Kerr modes with frequency doubling on an infinite three-leg ladder

The a are boson annihilation operators, with no limit on the numbers n = a†a. H is the sum of h over all shifts of the site numbers by multiples of 3. Enclose the ground-state energy per cell, e₀, for
  (a) h = −4a₁†a₁ − 2a₂†a₂ − 4a₃†a₃ + a₁†²a₁² + 3a₂†²a₂² + a₃†²a₃² − (4a₁ + 4a₂ + 4a₃ + a₂†²a₁ + a₄†²a₁ + a₃†²a₂ + a₅†²a₂ + a₆†²a₃ + h.c.)
  (b) h = 6a₁†a₁ + 2a₂†a₂ + 6a₃†a₃ + a₁†²a₁² + 3a₂†²a₂² + a₃†²a₃² − (2a₁ + 3a₂ + 3a₃ + 2a₂†²a₁ + a₄†²a₁ + a₃†²a₂ + 3a₅†²a₂ + 2a₆†²a₃ + h.c.)
  (c) h = a₁†a₁ + 6a₂†a₂ + a₃†a₃ + 3a₁†²a₁² + a₂†²a₂² + 3a₃†²a₃² − (3a₁ + 4a₂ + 3a₃ + a₂†²a₁ + 3a₄†²a₁ + a₃†²a₂ + a₅†²a₂ + 3a₆†²a₃ + h.c.)
  (d) h = 2a₁†a₁ − 2a₂†a₂ + 2a₃†a₃ + 3a₁†²a₁² + 2a₂†²a₂² + 3a₃†²a₃² − (4a₁ + 4a₃ + a₂†²a₁ + 3a₄†²a₁ + a₃†²a₂ + 3a₅†²a₂ + 3a₆†²a₃ + h.c.)

Bounds are rounded outwards (lower ones down, upper ones up). Percentages come from the rounded numbers as printed.

(a) With |A|² = A†A, put each term that changes the n's into a square:
  |a₁ − a₂²|² = a₁†a₁ + a₂†²a₂² − (a₂†²a₁ + h.c.)
  (1/3)|3a₁ − a₄²|² = 3a₁†a₁ + (1/3)a₄†²a₄² − (a₄†²a₁ + h.c.)
  (1/4)|4a₂ − a₃²|² = 4a₂†a₂ + (1/4)a₃†²a₃² − (a₃†²a₂ + h.c.)
  (1/2)|2a₂ − a₅²|² = 2a₂†a₂ + (1/2)a₅†²a₅² − (a₅†²a₂ + h.c.)
  (1/3)|3a₃ − a₆²|² = 3a₃†a₃ + (1/3)a₆†²a₆² − (a₆†²a₃ + h.c.)
  (4/3)|−3 + a₁|² = 12 + (4/3)a₁†a₁ − (4a₁ + h.c.)
  2|−2 + a₂|² = 8 + 2a₂†a₂ − (4a₂ + h.c.)
  (4/3)|−3 + a₃|² = 12 + (4/3)a₃†a₃ − (4a₃ + h.c.)
Since a†²a² = n(n − 1), what is left, up to shifts, is −32 and a function of each whole number n:
  (2/3)n₁(n₁ − 1) − (28/3)n₁ ≥ −112/3, at n₁ = 7
  (3/2)n₂(n₂ − 1) − 10n₂ ≥ −22, at n₂ = 4
  (5/12)n₃(n₃ − 1) − (25/3)n₃ ≥ −275/6, at n₃ = 10
The squares are nonnegative, so adding all this gives e₀ ≥ −823/6 ≥ −137.1667.

For an upper bound, take coherent states with α = (2.8, 1.8, 3) in every cell, which replace each a and a† by its α. Then ⟨h⟩ = −4·7.84 − 2·3.24 − 4·9 + 61.4656 + 3·10.4976 + 81 − 8·2.8 − 8·1.8 − 8·3 − 2·9.072 − 2·21.952 − 2·16.2 − 2·5.832 − 2·27 = −120.7936.

Hence −137.1667 ≤ e₀ ≤ −120.7936, a gap of 14% of the trial energy's depth below the vacuum (at 0).

(b) Take
  (2/3)|3a₁ − a₂²|² = 6a₁†a₁ + (2/3)a₂†²a₂² − (2a₂†²a₁ + h.c.)
  (1/2)|2a₁ − a₄²|² = 2a₁†a₁ + (1/2)a₄†²a₄² − (a₄†²a₁ + h.c.)
  (1/4)|4a₂ − a₃²|² = 4a₂†a₂ + (1/4)a₃†²a₃² − (a₃†²a₂ + h.c.)
  (3/2)|2a₂ − a₅²|² = 6a₂†a₂ + (3/2)a₅†²a₅² − (3a₅†²a₂ + h.c.)
  (2/3)|3a₃ − a₆²|² = 6a₃†a₃ + (2/3)a₆†²a₆² − (2a₆†²a₃ + h.c.)
  |−2 + a₁|² = 4 + a₁†a₁ − (2a₁ + h.c.)
  (3/10)|−5 + 2a₂|² = 15/2 + (6/5)a₂†a₂ − (3a₂ + h.c.)
  |−3 + a₃|² = 9 + a₃†a₃ − (3a₃ + h.c.)
What is left, up to shifts, is −41/2 and
  (1/2)n₁(n₁ − 1) − 3n₁ ≥ −6, at n₁ = 3
  (5/6)n₂(n₂ − 1) − (46/5)n₂ ≥ −151/5, at n₂ = 6
  (1/12)n₃(n₃ − 1) − n₃ ≥ −7/2, at n₃ = 6
So e₀ ≥ −301/5 = −60.2.

For an upper bound, take coherent states with α = (1.8, 2.2, 3) in every cell. Then ⟨h⟩ = 6·3.24 + 2·4.84 + 6·9 + 10.4976 + 3·23.4256 + 81 − 4·1.8 − 6·2.2 − 6·3 − 4·8.712 − 2·5.832 − 2·19.8 − 6·10.648 − 4·27 = −51.5056.

Hence −60.2 ≤ e₀ ≤ −51.5056, a gap of 17% of the trial energy's depth below the vacuum (at 0).

(c) Take
  (1/2)|2a₁ − a₂²|² = 2a₁†a₁ + (1/2)a₂†²a₂² − (a₂†²a₁ + h.c.)
  (1/2)|3a₁ − 2a₄²|² = (9/2)a₁†a₁ + 2a₄†²a₄² − (3a₄†²a₁ + h.c.)
  (1/2)|2a₂ − a₃²|² = 2a₂†a₂ + (1/2)a₃†²a₃² − (a₃†²a₂ + h.c.)
  (1/2)|2a₂ − a₅²|² = 2a₂†a₂ + (1/2)a₅†²a₅² − (a₅†²a₂ + h.c.)
  (3/2)|2a₃ − a₆²|² = 6a₃†a₃ + (3/2)a₆†²a₆² − (3a₆†²a₃ + h.c.)
  (3/2)|−2 + a₁|² = 6 + (3/2)a₁†a₁ − (3a₁ + h.c.)
  2|−2 + a₂|² = 8 + 2a₂†a₂ − (4a₂ + h.c.)
  (3/2)|−2 + a₃|² = 6 + (3/2)a₃†a₃ − (3a₃ + h.c.)
What is left, up to shifts, is −20 and
  n₁(n₁ − 1) − 7n₁ ≥ −16, at n₁ = 4
  nothing on site 2
  n₃(n₃ − 1) − (13/2)n₃ ≥ −14, at n₃ = 4
So e₀ ≥ −50.

For an upper bound, take coherent states with α = (1.8, 1.8, 1.8) in every cell. Then ⟨h⟩ = 3.24 + 6·3.24 + 3.24 + 3·10.4976 + 10.4976 + 3·10.4976 − 6·1.8 − 8·1.8 − 6·1.8 − 2·5.832 − 6·5.832 − 2·5.832 − 2·5.832 − 6·5.832 = −41.5728.

Hence −50 ≤ e₀ ≤ −41.5728, a gap of 20% of the trial energy's depth below the vacuum (at 0).

(d) Take
  (1/4)|4a₁ − a₂²|² = 4a₁†a₁ + (1/4)a₂†²a₂² − (a₂†²a₁ + h.c.)
  (3/2)|2a₁ − a₄²|² = 6a₁†a₁ + (3/2)a₄†²a₄² − (3a₄†²a₁ + h.c.)
  (1/12)|4a₂ − 3a₃²|² = (4/3)a₂†a₂ + (3/4)a₃†²a₃² − (a₃†²a₂ + h.c.)
  |3a₂ − a₅²|² = 9a₂†a₂ + a₅†²a₅² − (3a₅†²a₂ + h.c.)
  (3/2)|2a₃ − a₆²|² = 6a₃†a₃ + (3/2)a₆†²a₆² − (3a₆†²a₃ + h.c.)
  2|−2 + a₁|² = 8 + 2a₁†a₁ − (4a₁ + h.c.)
  2|−2 + a₃|² = 8 + 2a₃†a₃ − (4a₃ + h.c.)
What is left, up to shifts, is −16 and
  (3/2)n₁(n₁ − 1) − 10n₁ ≥ −22, at n₁ = 4
  (3/4)n₂(n₂ − 1) − (37/3)n₂ ≥ −57, at n₂ = 9
  (3/4)n₃(n₃ − 1) − 6n₃ ≥ −15, at n₃ = 4
So e₀ ≥ −110.

For an upper bound, take coherent states with α = (2, 3, 2) in every cell. Then ⟨h⟩ = 2·4 − 2·9 + 2·4 + 3·16 + 2·81 + 3·16 − 8·2 − 8·2 − 2·18 − 6·8 − 2·12 − 6·27 − 6·8 = −94.

Hence −110 ≤ e₀ ≤ −94, a gap of 17% of the trial energy's depth below the vacuum (at 0).